Four polarized electrons on a sphere around a monopole

Four polarized electrons move on a continuous sphere of radius R = 0.2 bohr, pierced evenly by five flux quanta (all Landau levels, no Zeeman term). In units of R and ħ²/mR², and with kinetic momenta π, H = Σ½πᵢ² + ΣV over six pairs, with V = 0.2/r along the chord r. E is the lowest level with L = 0.

Bounds are rounded outwards (lower ones down, upper ones up). Gaps come from the printed numbers.

Shells l = 5/2, 7/2, 9/2, 11/2, … have energies 1.25, 4.75, 9.25, 14.75, … This symmetry first occurs in the configuration (5/2)⁴, and has 1, 3, 1, 1, 2, 1, 3, … multiplets at kinetic energies 5, 12, 13, 15.5, 16.5, 19, 20, … So r ≤ 2 gives E ≥ 5 + 6 × 0.1 = 5.6.

In Legendre polynomials 1/r = ΣPₖ and r = 4/3 − (4/5)P₁ − (4/21)P₂ − (4/45)P₃ − (4/77)P₄ − … By exchange symmetry and angular momentum J, that state and the first of some other symmetries have these numbers of pairs.
pair | J | ⟨1/r⟩ = ⟨P₀⟩ + ⟨P₁⟩ + … | ⟨r⟩ | L = 0 | L = 2 | L = 4
(5/2)², antisymmetric | 0 | 1 − 5/7 + 5/14 − 5/42 + 1/42 + … = 6/11 | 24/13 | 4/3 | 1/3 | 1/3
(5/2)², antisymmetric | 2 | 1 − 23/49 + 1/28 + 29/588 − 1/84 + … = 325/539 | 1700/1001 | 5/3 | 8/3 | 5/3
(5/2)², antisymmetric | 4 | 1 + 5/49 − 5/28 − 95/1764 − 1/252 + … = 4199/4851 | 1292/1001 | 3 | 3 | 4
For L = 0, first order is 5 + 0.2 × (0.7273 + 1.0049 + 2.5968), so E ≤ 5.866. Bazley's V ≥ Π(ΠV⁻¹Π)⁻¹Π, with Π projecting on this configuration, puts 1/⟨r⟩ for ⟨1/r⟩, giving 5 + 0.2 × (0.7222 + 0.9814 + 2.3243) ≈ 5.806. The untouched levels start at 12, so E ≥ 5.805.

Projecting V + c on all products under a kinetic cut leaves the others above cut − 6c. For example 1/(V + 4) ≈ 0.239 − 0.00991P₁ − 0.00890P₂ − 0.00811P₃ − … Against Rayleigh–Ritz there, relative to the Coulomb shift 0.865:
cut | multiplets | c | lower | upper | gap | time
16.5 | 6 | 1.7 | 5.8624 | 5.8652 | 0.32% | 0.10 s
22 | 15 | 2.6 | 5.8638 | 5.8650 | 0.14% | 0.31 s
30 | 32 | 4 | 5.86433 | 5.86486 | 0.061% | 1.8 s
At the last cut c = 0 would give 5.86087. Altogether 5.86433 ≤ E ≤ 5.86486. In the trial state's main configurations, the projected (and trial) state has weight 1.000 (1.000) in (5/2)⁴, and its pairs average P₁ ≈ −0.239 (−0.239), P₂ ≈ −0.002 (−0.002) and P₃ ≈ −0.040 (−0.040).

The same method encloses those other symmetries' lowest levels.
symmetry | first in | first order | lowest level | against E
L = 2 | (5/2)⁴ | 5 + 0.2 × (0.1818 + 1.6079 + 2.5968) ≈ 5.877 | [5.87482, 5.87560] | 0.00996 to 0.01127 above
L = 4 | (5/2)⁴ | 5 + 0.2 × (0.1818 + 1.0049 + 3.4624) ≈ 5.930 | [5.92630, 5.92706] | 0.06144 to 0.06273 above